Two qubits with XY exchange, and two modes with transverse and anisotropic coupling

With Pauli matrices X, Y, Z and untruncated oscillators a and b, in units of a's quantum,
H = 1.5(Z₁ + Z₂) + 0.25(X₁X₂ + Y₁Y₂) + a†a + 0.5b†b + 0.6(X₁ − X₂)(a + a†) + [(0.5X₁ − 0.25iY₁ + 0.25X₂ − 0.125iY₂)b† + h.c.].
Bound the ground energy E from below, by sums of squares and by constraints on the ground state's moments.

Bounds are rounded outwards (lower ones down, upper ones up). Gaps and percentages come from the printed numbers, unless stated otherwise.

H is real and commutes with Z₁Z₂(−1)^(a†a + b†b). A Ritz state with up to 12 quanta gives E ≤ −3.31896895, which is S ≈ 0.319 below the uncoupled level at −3.000. Dropping the squares A†A with A = 0.6(X₁ − X₂) + a and 0.5A†A with A = X₁ − 0.5iY₁ + 0.5X₂ − 0.25iY₂ + b leaves −1.50125 + Z₁ + 1.375Z₂ + 0.47X₁X₂ + 0.125Y₁Y₂, so E ≥ −3.9012, a gap of 1.8 S.

Any other squares A†A may be dropped too, if what remains acts on the qubits alone. Letting A combine a, a†, b, b† and qubit operators of the same symmetry gives −3.3572, closing 93% of that gap. Further terms in A, the best pair first, with the runners-up in brackets:
Z₁a and Z₁a†: −3.3344, 97% closed (in their place, the pair with X₁X₂a would reach about −3.3369 and that with Z₁Z₂a −3.3385).
iY₁X₂a and iY₁X₂a†: −3.3273, 99% closed (in their place, the pair with X₁X₂a would reach about −3.3296 and that with Z₂a −3.3307).
iX₁Y₂a and iX₁Y₂a†: −3.3250, 99% closed (in their place, the pair with Z₂a would reach about −3.3256 and that with Y₁Y₂b −3.3257).

Pruned and rounded, such a certificate is H = R + Σ Qᵢⱼvᵢ†vⱼ, with Q positive semidefinite and given by its lower triangle:
v = (X₁, iY₁, X₂, iY₂, a, a†, b, b†, Z₁a, Z₁a†),
Q = [1.102; −0.773, 0.552; 0.125, −0.122, 0.911; −0.155, 0.125, −0.75, 0.649; 0.58, −0.353, −0.381, 0.202, 0.8; 0.038, −0.03, −0.219, 0.202, 0.053, 0.084; 0.42, −0.313, 0.203, −0.157, −0.005, 0, 0.476; 0.08, −0.063, 0.047, −0.032, 0, 0.005, 0, 0.024; 0.171, −0.133, 0.018, 0.004, 0.023, 0.033, 0.027, 0.037, 0.074; −0.152, 0.115, −0.018, 0.004, −0.033, −0.023, −0.037, −0.027, −0.053, 0.042].
Expanding reproduces H's terms with oscillators, for example:
X₁a: 0.58 + 0.038 − 0.133 + 0.115 = 0.6
X₂a: −0.381 − 0.219 = −0.6
X₁b: 0.42 + 0.08 = 0.5
iY₁b: 0.313 − 0.063 = 0.25
X₂b: 0.203 + 0.047 = 0.25
iY₂b: 0.157 − 0.032 = 0.125
a†a: 0.8 + 0.084 + 0.074 + 0.042 = 1
b†b: 0.476 + 0.024 = 0.5
iY₁a: −0.171 − 0.152 + 0.353 − 0.03 = 0
iY₂a: −0.202 + 0.202 = 0
What remains is R = −3.364, so E ≥ −3.364. This short version closes 92% of the first gap.

Allowing every A that is linear in the oscillators is the same as minimizing ⟨H⟩ over moments of degree 2 with all ⟨A†A⟩ ≥ 0, and gives −3.3216. An eigenstate also has ⟨[H, O]⟩ = 0, which that optimum violates. Of the most violated cases, these four gain most, with shares from unrounded bounds:
[H, Z₁X₂b] = −0.25Z₁ + 0.25X₁X₂ − 0.5iY₁X₂ − 0.125Z₁Z₂ − 0.5iY₁b − 0.5Z₁X₂b + 3iZ₁Y₂b − 1.2i(Y₁X₂ab + Y₁X₂a†b) − 0.5(X₁X₂b² − X₁X₂b†b) − i(Y₁X₂b² + Y₁X₂b†b) + 0.25(Z₁Z₂b² − Z₁Z₂b†b) has the mean 0.030. Imposed alone, it closes 7.8% of what is left.
[H, X₂b] = −0.25 − 0.125Z₂ − 0.5X₁X₂ + 0.25iY₁X₂ − 0.5X₂b + 3iY₂b − 0.5iY₁Z₂b + 0.25(Z₂b² − Z₂b†b) has the mean 0.021. Imposed alone, it closes 6.9% of what is left.
[H, X₁Z₂b] = −0.5Z₂ + 0.125X₁X₂ − 0.25iX₁Y₂ − 0.25Z₁Z₂ − 0.5iY₂b − 0.5X₁Z₂b + 3iY₁Z₂b + 1.2i(X₁Y₂ab + X₁Y₂a†b) − 0.25(X₁X₂b² − X₁X₂b†b) − 0.5i(X₁Y₂b² + X₁Y₂b†b) + 0.5(Z₁Z₂b² − Z₁Z₂b†b) has the mean −0.024. Imposed alone, it closes 6.6% of what is left.
[H, iY₂b] = −0.125 − 0.25Z₂ − 0.5iX₁Y₂ − 0.25Y₁Y₂ + 3X₂b − 0.5iY₂b − 0.5X₁Z₂b + 1.2(Z₂ab + Z₂a†b) − 0.5(Z₂b² + Z₂b†b) has the mean −0.029. Imposed alone, it closes 5.1% of what is left.
A ground state has ⟨O†[H, O]⟩ ≥ 0 as well, since O cannot lower its energy. The cases that limit the fourth moments are
O = a²: ⟨1.2(X₁a†²a − X₂a†²a) + 2a†²a²⟩ ≤ 0.
O = ab: ⟨0.5X₁a†b†a − 0.25iY₁a†b†a + 0.25X₂a†b†a − 0.125iY₂a†b†a + 0.6(X₁a†b†b − X₂a†b†b) + 1.5a†b†ab⟩ ≤ 0.
O = b²: ⟨X₁b†²b − 0.5iY₁b†²b + 0.5X₂b†²b − 0.25iY₂b†²b + b†²b²⟩ ≤ 0.

In the table O runs over the products whose commutator fits the degree, and ⟨Oᵢ†[H, Oⱼ]⟩ is a positive matrix.
constraints | moments | lower bound | gap/S | time
degree 2: squares | 65 | −3.3216 | 0.0082 | 20 ms
and [H, O] | 65 | −3.31957 | 0.0019 | 20 ms
and O†[H, O] | 65 | −3.31957 | 0.0019 | 40 ms
degree 4: squares alone | 291 | −3.3216 | 0.0082 | 0.2 s
and O†[H, O] for O = a², ab, b² | 291 | −3.31915 | 5.7e-4 | 0.2 s
and [H, O] | 291 | −3.319011 | 1.3e-4 | 0.2 s
and O†[H, O] | 291 | −3.31896908 | 4.1e-7 | 0.8 s
Squares of degree 4 alone gain nothing, as their quartic terms cannot cancel. The solver's residuals are bounded with the ground state's ‖aᵏψ‖ ≤ 1.2ᵏ and ‖bᵏψ‖ ≤ 2.25ᵏ, which follow from taking those powers for O. Maximizing ⟨H⟩ under the last row's constraints gives E ≤ −3.3189671 with no trial state.

With ⟨H⟩ held below the Ritz bound, the sixth row encloses these moments of the equal mixture of ground states:
moment | first row's optimum (uncertified) | proved
⟨Z₁⟩ | −0.836 | [−0.8441, −0.8436]
⟨Z₂⟩ | −0.899 | [−0.8979, −0.8976]
⟨X₁X₂⟩ | −0.199 | [−0.1982, −0.1977]
⟨Y₁Y₂⟩ | −0.008 | [−0.0090, −0.0088]
⟨X₁a⟩ | −0.382 | [−0.3724, −0.3716]
⟨X₂a⟩ | 0.323 | [0.3230, 0.3235]
⟨X₁b⟩ | −0.205 | [−0.1821, −0.1814]
⟨iY₁b⟩ | 0.070 | [0.0675, 0.0677]
⟨X₂b⟩ | 0.052 | [0.0539, 0.0543]